Choosing N-representability conditions beyond P, Q and G: one C=N bond and one lone pair of the molecule CC(=N)O

The molecule C₂H₅NO (SMILES CC(=N)O, with its heavy atoms numbered from the left). Bond lengths in Å: C2–N 1.26. We keep 6 electrons in 5 localized RHF/6-31G orbitals, and freeze the other 26. Filled in the mean field: 1 = σ(C2–N), 2 = sp(N), 3 = π(C2–N). Empty: 4 = π*(C2–N), 5 = σ*(C2–N).

H = Σ h_pq E_pq + ½ Σ (pq|rs)(E_pq E_rs − δ_qr E_ps), where E_pq = a_p†a_q + b_p†b_q, and a and b annihilate up and down electrons. Our bounds are for this finite model, defined by these rounded integrals, with h_pq = h_qp, (pq|rs) = (qp|rs) = (rs|pq) and all others zero. All energies are in millihartree.
h11 = −3976, h22 = −3214, h33 = −2987, h44 = −2472, h55 = −2484, h12 = −165, h15 = 358, h25 = 77, h34 = 368
(11|11) = 828, (11|22) = 521, (11|33) = 568, (11|44) = 548, (11|55) = 737, (22|22) = 735, (22|33) = 496, (22|44) = 437, (22|55) = 524, (33|33) = 514, (33|44) = 487, (33|55) = 544, (44|44) = 528, (44|55) = 552, (55|55) = 713
(12|12) = 32, (13|13) = 67, (14|14) = 26, (15|15) = 164, (23|23) = 42, (24|24) = 31, (25|25) = 34, (34|34) = 143, (35|35) = 29, (45|45) = 42
(11|12) = −5, (11|15) = −41, (11|25) = −45, (11|34) = −25, (22|12) = 39, (22|15) = −122, (22|25) = 12, (22|34) = −146, (33|12) = 8, (33|15) = −47, (33|25) = −16, (33|34) = −57, (44|12) = −2, (44|15) = 14, (44|25) = −24, (44|34) = 19, (55|12) = −6, (55|15) = −34, (55|25) = −33, (55|34) = −21
(12|15) = −22, (12|25) = −16, (12|34) = −19, (13|14) = 1, (13|23) = 23, (13|24) = −24, (13|35) = −6, (13|45) = 47, (14|23) = −12, (14|24) = 6, (14|35) = 27, (14|45) = 8, (15|25) = −17, (15|34) = 117, (23|24) = −34, (23|35) = −11, (23|45) = 11, (24|35) = 6, (24|45) = −14, (25|34) = −20, (35|45) = 2

How cheaply can we bound the energy E of the lowest singlet to within 0.5? The variational 2-RDM (two-electron reduced density matrix) lower bound, or bootstrap, is a semidefinite program. Its unknowns are the one- and two-body moments (expectation values), and it minimizes ⟨H⟩ under conditions that the true state meets. The moments that it finds, the minimizer, need not be those of any state. They can be taken real, and averaged over spin rotations and the changes of orbitals' signs that leave H unchanged. We start with the sum rules ⟨N⟩ = 6, ⟨E_pq N⟩ = 6⟨E_pq⟩ and ⟨S²⟩ = 0, and with ⟨O†O⟩ ≥ 0 for every O that removes two electrons (the P condition), adds two (Q) or moves one (G). At each step we try further conditions, going on to larger ones, up to a limit, if none gains much. We shortlist them by their results, and from that list keep the cheapest that meets the target, or else the cheapest that gains at least three quarters as much as the best.

For orbital 1, say, α1 = a1†a1, β1 = b1†b1, α1′ = 1 − α1, n1 = E11, m1 = 2 − n1, S1 is its spin, and z1, s1 and d1 project on zero, single and double occupation. A configuration lists the number of electrons in each orbital. The upper bound comes from a truncated configuration-interaction (CI) trial state, here CI in the configurations 22200, 22020, 12111, 02202, 22110, 21111, 20220, 20202, 22002, 02022, 11202 and 02220, at −12271.49. Its main configurations, with their weights rounded down, are 22200 96.4%, 22020 2.1%, 12111 0.79%, 02202 0.26%, 22110 0.14%, 21111 0.08%. We build several such states with the help of full CI, which is affordable here, and pick one with a small error. Full CI also guides the search, by showing how much is left to gain. Numbers are computed in floating point unless they are called proved. Proved bounds are rounded outwards. Unproved energies and gains can be off by 1 in their last digit, as we round them so that they add up. Working uses the printed numbers, an expectation value given without working uses the unrounded moments, and a 0 may be a small number rounded.

Step 1. P, Q and G give −12273.41, which leaves a gap of 1.92. We show a few of the moments, rounded, in units of 10⁻⁵. We mostly pick ones that differ a lot from the trial state's, or that a test below depends on.
moment | meaning | trial state | minimizer
m3 | holes in π(C2–N) | 5473 | 5912
n4 | electrons in π*(C2–N) | 5539 | 6007
z1 | σ(C2–N) empty | 299 | 337
m1n5 | holes in σ(C2–N) times electrons in σ*(C2–N) | 1974 | 2237
S1·S3 | spin correlation of σ(C2–N) and π(C2–N) | −314 | −368
E43² | a pair from π(C2–N) to π*(C2–N) | −29212 | −30405
E51² | a pair from σ(C2–N) to σ*(C2–N) | −10596 | −11355
Against the trial state, the minimizer changes the terms of H that move no electrons by +3.71. Among the others, it saves most on moving a pair from π(C2–N) to π*(C2–N) (−1.71), then a pair from σ(C2–N) to σ*(C2–N) (−1.24), then two electrons from σ(C2–N) and π(C2–N) to π*(C2–N) and σ*(C2–N) (−1.10).

Erdahl's T1 condition is ⟨O†O + OO†⟩ ≥ 0 for any sum O of products of three annihilators. The three-body terms cancel. T2 is like T1, but for products of a creator followed by two annihilators. The negative eigenvalues of the whole T1 matrix, over spin orbitals, add up to −1200 in those units, with most weight on products of the orbitals 134 (14%), 345 (13%), 145 (12%) and 135 (8%). Those of T2 add up to −8364, led by 4†34 (5%), 3†15 (4%), 4†35 (4%) and 3†34 (4%).

To find the numbered tests, we scan thousands of simple inequalities at the minimizer, and pick a few that it breaks, favouring short ones with a large estimated gain.

(1) X = n5 − m1, the electrons in σ(C2–N) and σ*(C2–N) less 2, takes integer values, so X² ≥ X.
⟨X⟩ = ⟨n5 − m1⟩ = 1691 − 1486 = 205
⟨X²⟩ = ⟨m1 + n5 + 2 z1 + 2 d5 − 2 m1n5⟩ = 1486 + 1691 + 2(337) + 2(394) − 2(2237) = 165
⟨½X(X − 1)⟩ = ½(165) − ½(205) = −20, which is impossible. The trial state gives 71. Mixing in 20/91 ≈ 22% of the trial state would repair it, so alone it can close at most that much of the gap.

(2) The spin of σ(C2–N) can't pair fully with π(C2–N) and σ*(C2–N) at once. They have spin j ≤ 1, and its product with a spin ½ is at least −(j + 1)/2. So S1·(S3 + S5) ≥ −s1.
⟨s1 + S1·S3 + S1·S5⟩ = 811 + (−368) + (−476) = −33, which is impossible. The trial state gives 25.3.

T2′ extends T2 by letting each of its two squares add its own single annihilators, on any of the same orbitals, to O. Braces limit O to some orbitals. Three sets in braces give the orbitals for each of O's three factors. Doublet or quartet limits O to that spin. We can ask that a few orbitals have a positive reduced density matrix, with only the electron numbers and spins that the other orbitals can complete. Its higher moments are new unknowns, shared with any other condition on those orbitals.
A condition's cost is its number of Lagrange multipliers: one for an equation or inequality, and r(r + 1)/2 for each spin block with r rows, which makes 1000 for P, Q and G. Its least eigenvalue is that of its matrix at the current minimizer, in the moments' units, with a row for each distinct product of operators. Its gain is the rise in the bound when we add it and solve again. A density matrix has a row for each allowed state. Higher moments are chosen to make the least eigenvalue as large as possible, even where kept conditions share them.
To search for good orbitals for a type of condition, we estimate the gains of many choices, solve with up to three of the most promising, and list the best. Other candidates may just take the orbitals of a numbered test. In all we solve with 12 conditions, and list 6.
condition | cost | least eigenvalue | gain
(1) alone | 1 | – | 0.02
(2) for every choice of orbitals | 30 | – | 0.01
T2′ on {3}†{1}{5} | 37 | −4.5 | 0.01
T1 on {1,2,5} | 37 | −30 | 0.09
quartet T2 on {1,2,4} | 45 | −22 | 0.12
density matrix of {1,2,5} | 91 | −5.4 | 0.30
We keep the density matrix of {1,2,5}, and the gap falls to 1.62.

Step 2. The unit is now 10⁻⁴.
moment | meaning | trial state | minimizer
d4 | π*(C2–N) doubly occupied | 226 | 257
n4 | electrons in π*(C2–N) | 554 | 600
m3n4 | holes in π(C2–N) times electrons in π*(C2–N) | 985 | 1090
S1·S4 | spin correlation of σ(C2–N) and π*(C2–N) | 19 | 23
E43² | a pair from π(C2–N) to π*(C2–N) | −2921 | −3041

The negative eigenvalues of T1 add up to −116, led by 345 (20%), 134 (17%), 145 (13%) and 135 (8%). Those of T2 add up to −729, led by 4†34 (8%), 3†34 (7%), 3†14 (6%) and 1†34 (6%).

(3) W = 3 S3·S4 − 5 S1·S4 vanishes unless π*(C2–N) has an unpaired electron. If only orbital 3 has one too, W ≥ −9/4, and if only 1 has, W ≥ −5/4. If both have, W is −½ in the quartet and −3 or 4 in the doublets. So W ≥ −3 s4.
⟨3 s4 + 3 S3·S4 − 5 S1·S4⟩ = 3(86) + 3(−55) − 5(23) = −22, which is impossible. The trial state gives 20.6. So alone it can close at most 22/42.6 ≈ 52% of the gap.

We solve with 24 conditions, and list 11.
condition | cost | least eigenvalue | gain
(3) alone | 1 | – | 0.01
density matrix of {1,4} | 15 | −1.5 | 0.02
T2 on {1,2} | 39 | 1.3 | 0.00
quartet T2 on {1,3,4} | 45 | −4.7 | 0.12
quartet T2 on {1,2,4} | 45 | 0.22 | 0.00
density matrix of {1,3,4} | 91 | −1.3 | 0.17
T2′ on {1,5}†{3,4}{3,4} | 139 | −13 | 0.10
T1 on {1,3,4,5} | 220 | −12 | 0.11
density matrices of {1,3,4}, {1,4,5} and {3,4,5} | 273 | −1.3 | 0.30
T2 on {1,3,4} | 423 | −12 | 0.14
T2 on {1,2,3,4}†{1,3}{3,4} | 484 | −10 | 0.15
The last addition has cut the gain of quartet T2 on {1,2,4} from 0.12 to 0.00. We keep the density matrices of {1,3,4}, {1,4,5} and {3,4,5}, and the gap falls to 1.32.

Step 3.
moment | meaning | trial state | minimizer
m3 | holes in π(C2–N) | 547 | 576
n4 | electrons in π*(C2–N) | 554 | 587
z3 | π(C2–N) empty | 223 | 241
m3n4 | holes in π(C2–N) times electrons in π*(C2–N) | 985 | 1052
E43² | a pair from π(C2–N) to π*(C2–N) | −2921 | −3015

The negative eigenvalues of T1 add up to −66, led by 345 (17%), 145 (13%), 134 (11%) and 135 (9%). Those of T2 add up to −399, led by 3†34 (6%), 3†14 (6%), 4†34 (6%) and 4†35 (6%).

(4) This tests the amplitude for moving two electrons from σ(C2–N) and π*(C2–N) to π(C2–N) and σ*(C2–N) with the T2 operators u = b1†a3a4, v = b3†a3a5, w = b3†a1a4 and x = b4†a3a5, writing (u,v) for ⟨u†v + vu†⟩.
(u,u) = ⟨β1′α3α4 + β1α3′α4′⟩ = ⟨½ m3 − ¼ m1m3 + ¼ m1n4 − ¼ m3n4 + ⅓ S1·S3 + ⅓ S1·S4 + ⅓ S3·S4⟩ = ½(576) − ¼(96) + ¼(101) − ¼(1052) + ⅓(−30) + ⅓(18) + ⅓(−60) = 2.25
(v,v) = ⟨α3β3′α5 + α3′β3α5′⟩ = ⟨½ m3 − z3 + ⅔ S3·S5⟩ = ½(576) − 241 + ⅔(16) ≈ 58
(w,w) = ⟨α1β3′α4 + α1′β3α4′⟩ = ⟨½ m1 − ¼ m1m3 − ¼ m1n4 + ¼ m3n4 + ⅓ S1·S3 + ⅓ S1·S4 + ⅓ S3·S4⟩ = ½(149) − ¼(96) − ¼(101) + ¼(1052) + ⅓(−30) + ⅓(18) + ⅓(−60) ≈ 264
(x,x) = ⟨α3β4′α5 + α3′β4α5′⟩ = ⟨½ n5 + ¼ m3n4 − ¼ m3n5 − ¼ n4n5 + ⅓ S3·S4 + ⅓ S3·S5 + ⅓ S4·S5⟩ = ½(168) + ¼(1052) − ¼(114) − ¼(110) + ⅓(−60) + ⅓(16) + ⅓(−27) ≈ 267
(u,v) = ⟨−a5†b1†b3a4⟩ = ⟨−⅓ E13E54 − ⅙ E53E14⟩ = −⅓(−39) − ⅙(−12) = 15
(u,w) = ⟨−a3†b3†b1a1⟩ = ⟨−½ E31²⟩ = −½(46) = −23
(u,x) = ⟨−a4†b4†b1a5⟩ = ⟨−½ E41E45⟩ = −½(3) = −1.5
(v,w) = ⟨a3†a5†a4a1⟩ = ⟨⅙ E31E54 − ⅙ E51E34⟩ = ⅙(−296) − ⅙(348) ≈ −107
(v,x) = ⟨b4†b3α3′ − b4†b3α5⟩ = ⟨½ E43m3 − ⅓ E43n5 − ⅙ E53E45⟩ = ½(−100) − ⅓(−11) − ⅙(14) ≈ −49
(w,x) = 0
For O = 11u − 7v − 2w − x, (O,O) = 121(2.25) + 49(58) + 4(264) + 267 − 154(15) − 44(−23) − 22(−1.5) + 28(−107) + 14(−49) + 4(0) ≈ −510, which is impossible. The trial state gives 316.

We solve with 12 conditions, and list 6.
condition | cost | least eigenvalue | gain
(4) with any coefficients | 10 | −2.7 | 0.09
T1 on {1,3,4,5} | 220 | −3.3 | 0.05
quartet T2 on {1,3,4,5} | 300 | −6.4 | 0.22
T2′ on {3,4}†{1,5}{3,4} | 336 | −6.5 | 0.12
T2 on {1,3,4}†{1,3}{4,5} | 378 | −2.9 | 0.09
density matrix of {1,3,4,5} | 475 | −0.66 | 0.47
We keep the density matrix of {1,3,4,5}, and the gap falls to 0.85.

Step 4.
moment | meaning | trial state | minimizer
m3 | holes in π(C2–N) | 547 | 566
n4 | electrons in π*(C2–N) | 554 | 573
m3n4 | holes in π(C2–N) times electrons in π*(C2–N) | 985 | 1024
E43² | a pair from π(C2–N) to π*(C2–N) | −2921 | −2971
E51E43 | electrons from σ(C2–N) to σ*(C2–N) and from π(C2–N) to π*(C2–N) | −1624 | −1659
Against the trial state, the minimizer changes the terms of H that move no electrons by +2.10. Among the others, it saves most on moving two electrons from σ(C2–N) and π(C2–N) to π*(C2–N) and σ*(C2–N) (−0.75), then a pair from π(C2–N) to π*(C2–N) (−0.71), then an electron from σ(C2–N) to σ*(C2–N) (−0.47).

The negative eigenvalues of T1 add up to −13, led by 345 (33%), 134 (8%), 144 (8%) and 234 (6%). Those of T2 add up to −122, led by 3†34 (10%), 4†34 (9%), 4†35 (5%) and 3†14 (5%).

We solve with 17 conditions, and list 8.
condition | cost | least eigenvalue | gain
quartet T2 on {1,2,3} | 45 | 0.50 | 0.00
density matrix of {1,2,4} | 91 | −0.01 | 0.02
T1 on {2,3,4,5} | 220 | −1.1 | 0.02
quartet T2 on {1,3,4,5} | 300 | 0.01 | 0.00
T2 on {1,2,3} | 423 | 0.38 | 0.00
T2′ on {2,3,4}†{3,4}{3,5} | 480 | −0.18 | 0.00
all of T1 | 875 | −3.2 | 0.12
T2′ on {1,2,3,4}†{3,4,5}{3,4,5} | 1159 | −3.5 | 0.15
We keep all of T1, and the gap falls to 0.73.

We stop here, as the bound is within 0.3 of the exact energy.

These four additions cost 1714, and fall short of the target. Leaving out each addition in turn would lose 0.04, 0.00, 0.16 and 0.12. For comparison, P, Q and G would leave 0.93 with all of T1 at a cost of 875, or 0.45 with all of T2′ at a cost of 10455.

For the conditions that we kept, the Lagrange multipliers write H as a constant plus terms with nonnegative expectation values (a sum-of-squares certificate, too long to print). Rounding them and the trial state, checking in exact arithmetic and rounding the result outwards proves −12272.22 ≤ E ≤ −12271.48.
Evaluating the certificate in the trial state shows where the remaining gap is, rounded so as to add up: 0.01 in P, 0.03 in Q, 0.37 in G, 0.02 in the density matrix of {1,2,5}, 0.02 in the density matrices of {1,3,4}, {1,4,5} and {3,4,5}, 0.22 in the density matrix of {1,3,4,5} and 0.06 in all of T1. Full CI gives −12271.93, so 0.44 of the gap is the trial state's own error.